An exciton in a polarizable monolayer

The Rytova–Keldysh attraction with screening length r₀ = 25 is v = ∫₀^∞ e^(−t) dt/√(r² + 625t²). In excitonic units the relative motion in the continuum plane has H = −½∇² + V, with V = −v. Enclose E, the third level with angular momentum m = 1.

Bounds are rounded outwards (lower ones down, upper ones up), and coefficients so as to lower each tangent and raise the parabola. Gaps and percentages come from the printed numbers.

On radial functions, with measure r dr, H = −½(d²/dr² + (1/r)d/dr) + 0.5/r² + V. Near 0, v ≈ 0.04 ln(28.07/r) + 0.0016r, and far out v ≈ 1/r − 625/r³. Since V ≥ −1/r, the Coulomb level with two nodes, n = 7/2, gives E ≥ −1²/(2·3.5²) = −2/49. V is convex in 1/r, so it lies above its tangent at r = 23, −0.00965 − 0.5145/r. Hence E ≥ −0.00965 − 0.5145²/(2·3.5²) ≥ −0.02046. V is concave in r², so it lies below the parabola −0.02538 + 0.000003107r² that touches at r = 49. Its frequency is ω = √0.000006214, so E ≤ −0.02538 + 6ω ≤ −0.01042.

Some values, each from the unrounded v:
r | r·v | V | tangent | parabola
1 | 0.135 | −0.135 | −0.524 | −0.0254
4 | 0.334 | −0.0836 | −0.138 | −0.0253
10 | 0.538 | −0.0538 | −0.0611 | −0.0251
20 | 0.705 | −0.0352 | −0.0354 | −0.0241
30 | 0.793 | −0.0264 | −0.0268 | −0.0226
40 | 0.846 | −0.0211 | −0.0225 | −0.0204
60 | 0.906 | −0.0151 | −0.0182 | −0.0142
100 | 0.955 | −0.00955 | −0.0148 | 0.00569
200 | 0.986 | −0.00493 | −0.0122 | 0.0989

Temple's E ≥ ⟨H⟩ − variance/(ρ − ⟨H⟩) needs a floor ρ under all but three levels of m = 1. The tangent at r = 33, with n = 9/2, gives −0.00579 − 0.6204²/(2·4.5²) ≥ −0.0153. Counting nodes in a staircase below V gives ρ = −0.01196.

Lehmann's and Ritz's bounds from r (1 + αr)exp(−αr), with a geometric sequence of α chosen afresh in each row. The moments (uncertified) are Ritz's, and the variance is that of the mixture with the highest Temple bound. Gaps are relative to the binding at the best upper bound.
functions | first α | ratio | ⟨r⟩ | ⟨v⟩ | variance | lower | upper | gap/binding | seconds, given the α
3 | 0.12 | 1.2 | 43.1 | 0.0239 | 1.9e-6 | −0.01658 | −0.01611 | 0.029 | 0.02
4 | 0.1 | 1.2 | 39.9 | 0.0257 | 3.0e-6 | −0.01631 | −0.01618 | 0.0080 | 0.02
5 | 0.1 | 1.2 | 40.2 | 0.0250 | 7.1e-7 | −0.016273 | −0.016231 | 0.0026 | 0.03
7 | 0.1 | 1.2 | 39.5 | 0.0253 | 2.7e-8 | −0.0162546 | −0.0162511 | 2.2e-4 | 0.03
10 | 0.1 | 1.2 | 39.5 | 0.0253 | 3.1e-9 | −0.01625204 | −0.01625149 | 3.4e-5 | 0.04
14 | 0.1 | 1.2 | 39.5 | 0.0253 | 1.1e-10 | −0.016251531 | −0.016251506 | 1.5e-6 | 0.05
19 | 0.1 | 1.2 | 39.5 | 0.0253 | 2.2e-12 | −0.01625150686 | −0.01625150635 | 3.1e-8 | 0.07

So −0.01625150686 ≤ E ≤ −0.01625150635. Half of the variance comes from r < 9.5 with three functions, and from r < 0.13 with 19. Relative to the binding energy, the earlier lower bounds fall short of the best upper one by 151% (Coulomb) and 26% (tangent). With reduced mass 0.2 and mean permittivity 1, the units are 0.265 nm and 5440 meV, and the binding is about 88.4 meV.

Varying r₀:
r₀ | tangent | parabola | lower | upper
8.75 | −0.03041 | −0.01282 | −0.024212 | −0.024210
17.5 | −0.02386 | −0.01141 | −0.018896 | −0.018894
25 | −0.02046 | −0.01042 | −0.016252 | −0.016251
35 | −0.01741 | −0.00937 | −0.013906 | −0.013904
70 | −0.01193 | −0.0071 | −0.009697 | −0.009696